Where Temple's bound loses for ¹A₁, ³B₂ and ¹B₂ in Be₂H⁷⁺ (isosceles triangle with apex angle 90°, R = 1.5 bohr)

Two electrons move in the continuum around fixed nuclei: Be(1) and Be(2) are each a distance R from H, at an angle of 90°, where R = 1.5. In atomic units Ĥ = h₁ + h₂ + 1/r₁₂, with h = −∇²/2 − 4/r_Be(1) − 1/r_H − 4/r_Be(2). Energies omit the nuclear repulsion, 2·4/1.5 + 16/2.1213 ≈ 12.876. The point group is C2v, with Be(1) at (0, 1.06, −0.12), H at (0, 0, 0.94) and Be(2) at (0, −1.06, −0.12). In each of the sectors ¹A₁ (totally symmetric), ³B₂ (transforming like y) and ¹B₂, the levels are E₀ ≤ E₁ ≤ …, with each multiplet counted once. How is a trial function's residual spread over kinetic energy, and what does weighting it gain?

Bounds are rounded outwards (lower ones and ρ down, upper ones up), and gaps and percentages come from the printed numbers. Gaps, w and w·m are rounded up, and shares of ‖r‖² down.

Certified lower bounds on the levels of h include −10.596 (1a₁), −10.548 (1b₂), −5.752 (2a₁) and −4.861 (3a₁). Their sums bound the levels of Ĥ, as the repulsion is positive. Bazley's projection, 1/r₁₂ ≥ (Q r₁₂ Q)⁻¹ with Q spanned by the pairs of 26 orbitals, restores part of it:

sector | some low configurations without repulsion | Bazley's E₀ ≥ | Bazley's E₁ ≥
¹A₁ | (1a₁)² −21.192, (1b₂)² −21.096, 1a₁ 2a₁ −16.348 | −20.665 | −19.041
³B₂ | 1a₁ 1b₂ −21.144, 1b₂ 2a₁ −16.300, 1b₂ 3a₁ −15.409 | −20.664 | −15.550
¹B₂ | 1a₁ 1b₂ −21.144, 1b₂ 2a₁ −16.300, 1b₂ 3a₁ −15.409 | −19.044 | −15.482

For a normalized ψ of K symmetrized correlated Gaussians, λ = ⟨Ĥ⟩ is an upper bound and r = (Ĥ − λ)ψ is the residual. If λ < ρ ≤ E₁, then (Ĥ − E₀)(Ĥ − ρ) ≥ 0, which gives Temple's E₀ ≥ λ − ‖r‖²/(ρ − λ). Even with half its kinetic energy, h is certified to stay above −23. So with T the electrons' kinetic energy and any s > 0, Ĥ + c ≥ (T + s)/2 for c = 46 + s/2. Dividing the product by Ĥ + c discounts the residual's short wavelengths, and gives the weighted bound E₀ ≥ λ − μ(ρ + c)/(ρ − λ) for a certified μ ≥ 2⟨r|(T + s)⁻¹|r⟩. Both norms are rounded up far enough to cover the rounding of λ.

Both norms come from m(t) = ⟨r|exp(−tT)|r⟩, in which kinetic energies above about 1/t are damped: ‖r‖² = m(0), and μ must be at least 2∫exp(−st)m(t)dt over t > 0. That integrand is convex, so trapezoids overestimate it, and any μ ≥ Σ w·m will do. The weight w is exp(−st) times the lengths of the intervals beside t, with 2/s for the unbounded one. Each sector's first table has m for several bases, and that sum for the largest, all rounded up. Its second compares some smaller bases' gaps with their error, estimated by the height δ of their λ above the best one.

¹A₁ has ρ = −19.041, s = 10 and c = 51:

t | m, K = 8 | m, K = 32 | m, K = 128 | w | w·m
0 | 29.8 | 6.41 | 1.34 | 2.00×10⁻⁷ | 2.68×10⁻⁷
2×10⁻⁷ | not computed | not computed | 0.105 | 1.00×10⁻⁶ | 1.05×10⁻⁷
1×10⁻⁶ | not computed | not computed | 0.0198 | 4.80×10⁻⁶ | 9.51×10⁻⁸
5×10⁻⁶ | not computed | 0.599 | 0.00540 | 1.90×10⁻⁵ | 1.03×10⁻⁷
2×10⁻⁵ | 11.1 | 0.219 | 0.00197 | 9.50×10⁻⁵ | 1.88×10⁻⁷
0.0001 | 3.85 | 0.0729 | 0.000649 | 0.000480 | 3.12×10⁻⁷
0.0005 | 1.27 | 0.0194 | 0.000199 | 0.00190 | 3.79×10⁻⁷
0.002 | 0.355 | 0.00550 | 6.00×10⁻⁵ | 0.00932 | 5.60×10⁻⁷
0.01 | 0.0532 | 0.00144 | 1.13×10⁻⁵ | 0.0435 | 4.92×10⁻⁷
0.05 | 0.0118 | 0.000272 | 1.44×10⁻⁶ | 0.116 | 1.68×10⁻⁷
0.2 | 0.00300 | 4.44×10⁻⁵ | 1.82×10⁻⁷ | 0.0474 | 8.63×10⁻⁹

The sum is at most 2.68×10⁻⁶. With μ = 2.68×10⁻⁶ and λ = −20.6549740 the gap is 2.68×10⁻⁶·31.959/1.6139740 ≤ 0.0000531, against Temple's 1.34/1.6139740 ≤ 0.831. So E₀ ∈ [−20.6550271, −20.6549740].

K | λ | δ | ‖r‖² | μ | Temple gap/δ | weighted gap/δ
1 | −19.129 | 1.53 | 159 | 2.75 | 1181 | 653
2 | −20.305 | 0.350 | 138 | 0.759 | 312 | 55
4 | −20.574 | 0.0810 | 92.1 | 0.182 | 742 | 47
16 | −20.6539 | 0.00107 | 18.2 | 0.00243 | 10546 | 45
32 | −20.65486 | 0.000114 | 6.41 | 0.000284 | 34841 | 49

³B₂ has ρ = −15.55, s = 10 and c = 51:

t | m, K = 8 | m, K = 32 | m, K = 128 | w | w·m
0 | 29.6 | 5.23 | 1.22 | 2.00×10⁻⁷ | 2.44×10⁻⁷
2×10⁻⁷ | not computed | not computed | 0.0664 | 1.00×10⁻⁶ | 6.64×10⁻⁸
1×10⁻⁶ | not computed | 1.39 | 0.00769 | 4.80×10⁻⁶ | 3.70×10⁻⁸
5×10⁻⁶ | not computed | 0.442 | 0.00233 | 1.90×10⁻⁵ | 4.43×10⁻⁸
2×10⁻⁵ | 10.9 | 0.158 | 0.000953 | 9.50×10⁻⁵ | 9.06×10⁻⁸
0.0001 | 3.76 | 0.0340 | 0.000380 | 0.000480 | 1.83×10⁻⁷
0.0005 | 1.23 | 0.00854 | 0.000136 | 0.00190 | 2.59×10⁻⁷
0.002 | 0.344 | 0.00273 | 4.42×10⁻⁵ | 0.00932 | 4.12×10⁻⁷
0.01 | 0.0509 | 0.000700 | 6.88×10⁻⁶ | 0.0435 | 3.00×10⁻⁷
0.05 | 0.0109 | 0.000117 | 7.84×10⁻⁷ | 0.116 | 9.10×10⁻⁸
0.2 | 0.00244 | 1.51×10⁻⁵ | 8.71×10⁻⁸ | 0.0474 | 4.13×10⁻⁹

The sum is at most 1.74×10⁻⁶. With μ = 1.74×10⁻⁶ and λ = −20.6534375 the gap is 1.74×10⁻⁶·35.45/5.1034375 ≤ 0.0000121, against Temple's 1.22/5.1034375 ≤ 0.240. So E₀ ∈ [−20.6534496, −20.6534375].

K | λ | δ | ‖r‖² | μ | Temple gap/δ | weighted gap/δ
2 | −20.305 | 0.348 | 138 | 0.759 | 83 | 16
4 | −20.574 | 0.0794 | 92.0 | 0.181 | 231 | 16
8 | −20.6477 | 0.00574 | 29.6 | 0.0126 | 1012 | 15
16 | −20.65282 | 0.000618 | 13.1 | 0.00121 | 4154 | 14
32 | −20.653381 | 5.65×10⁻⁵ | 5.23 | 0.000138 | 18138 | 17

¹B₂ has ρ = −15.482, s = 10 and c = 51:

t | m, K = 8 | m, K = 32 | m, K = 128 | w | w·m
0 | 39.9 | 7.74 | 1.24 | 2.00×10⁻⁷ | 2.48×10⁻⁷
2×10⁻⁷ | not computed | not computed | 0.151 | 1.00×10⁻⁶ | 1.51×10⁻⁷
1×10⁻⁶ | not computed | not computed | 0.0414 | 4.80×10⁻⁶ | 1.99×10⁻⁷
5×10⁻⁶ | not computed | 1.45 | 0.0141 | 1.90×10⁻⁵ | 2.68×10⁻⁷
2×10⁻⁵ | not computed | 0.504 | 0.00582 | 9.50×10⁻⁵ | 5.53×10⁻⁷
0.0001 | 9.75 | 0.169 | 0.00185 | 0.000480 | 8.88×10⁻⁷
0.0005 | 2.28 | 0.0515 | 0.000526 | 0.00190 | 1.00×10⁻⁶
0.002 | 0.689 | 0.0168 | 0.000165 | 0.00932 | 1.54×10⁻⁶
0.01 | 0.133 | 0.00387 | 3.20×10⁻⁵ | 0.0435 | 1.40×10⁻⁶
0.05 | 0.0290 | 0.000650 | 3.73×10⁻⁶ | 0.116 | 4.33×10⁻⁷
0.2 | 0.00570 | 7.36×10⁻⁵ | 3.76×10⁻⁷ | 0.0474 | 1.79×10⁻⁸

The sum is at most 6.70×10⁻⁶. With μ = 6.70×10⁻⁶ and λ = −18.8067613 the gap is 6.70×10⁻⁶·35.518/3.3247613 ≤ 0.0000716, against Temple's 1.24/3.3247613 ≤ 0.373. So E₀ ∈ [−18.8068329, −18.8067613].

K | λ | δ | ‖r‖² | μ | Temple gap/δ | weighted gap/δ
2 | −18.457 | 0.350 | 119 | 0.717 | 114 | 24
4 | −18.709 | 0.0978 | 83.3 | 0.207 | 264 | 23
8 | −18.792 | 0.0148 | 39.9 | 0.0290 | 814 | 21
16 | −18.8040 | 0.00276 | 19.0 | 0.00531 | 2072 | 21
32 | −18.80646 | 0.000301 | 7.74 | 0.000696 | 7735 | 25

At most 2.72 m(t) of ‖r‖² can lie at kinetic energies T < 1/t, so the rest lies higher. That share is shown for the largest basis, using a lower bound on its ‖r‖². The table also gives the factors by which the error and the two norms fall as K grows, and the enclosure's width relative to the ionization energy (the ion's ground energy, from a separate trial function, less this level's upper bound: −10.591 + 20.654 = 10.063 for ¹A₁, −10.591 + 20.653 = 10.062 for ³B₂, −10.591 + 18.806 = 8.215 for ¹B₂).

sector | share of ‖r‖² | K | δ falls by | μ by | ‖r‖² by | width | seconds for the largest basis
¹A₁ | 1 − 2.72·0.105/1.33 ≥ 78% at T > 5000000 | 4 → 32 | 711 | 641 | 14 | 0.00053% | 21
³B₂ | 1 − 2.72·0.0664/1.21 ≥ 85% at T > 5000000 | 8 → 32 | 102 | 91 | 5.7 | 0.00012% | 23
¹B₂ | 1 − 2.72·0.0414/1.23 ≥ 90% at T > 1000000 | 8 → 32 | 49 | 42 | 5.2 | 0.00087% | 21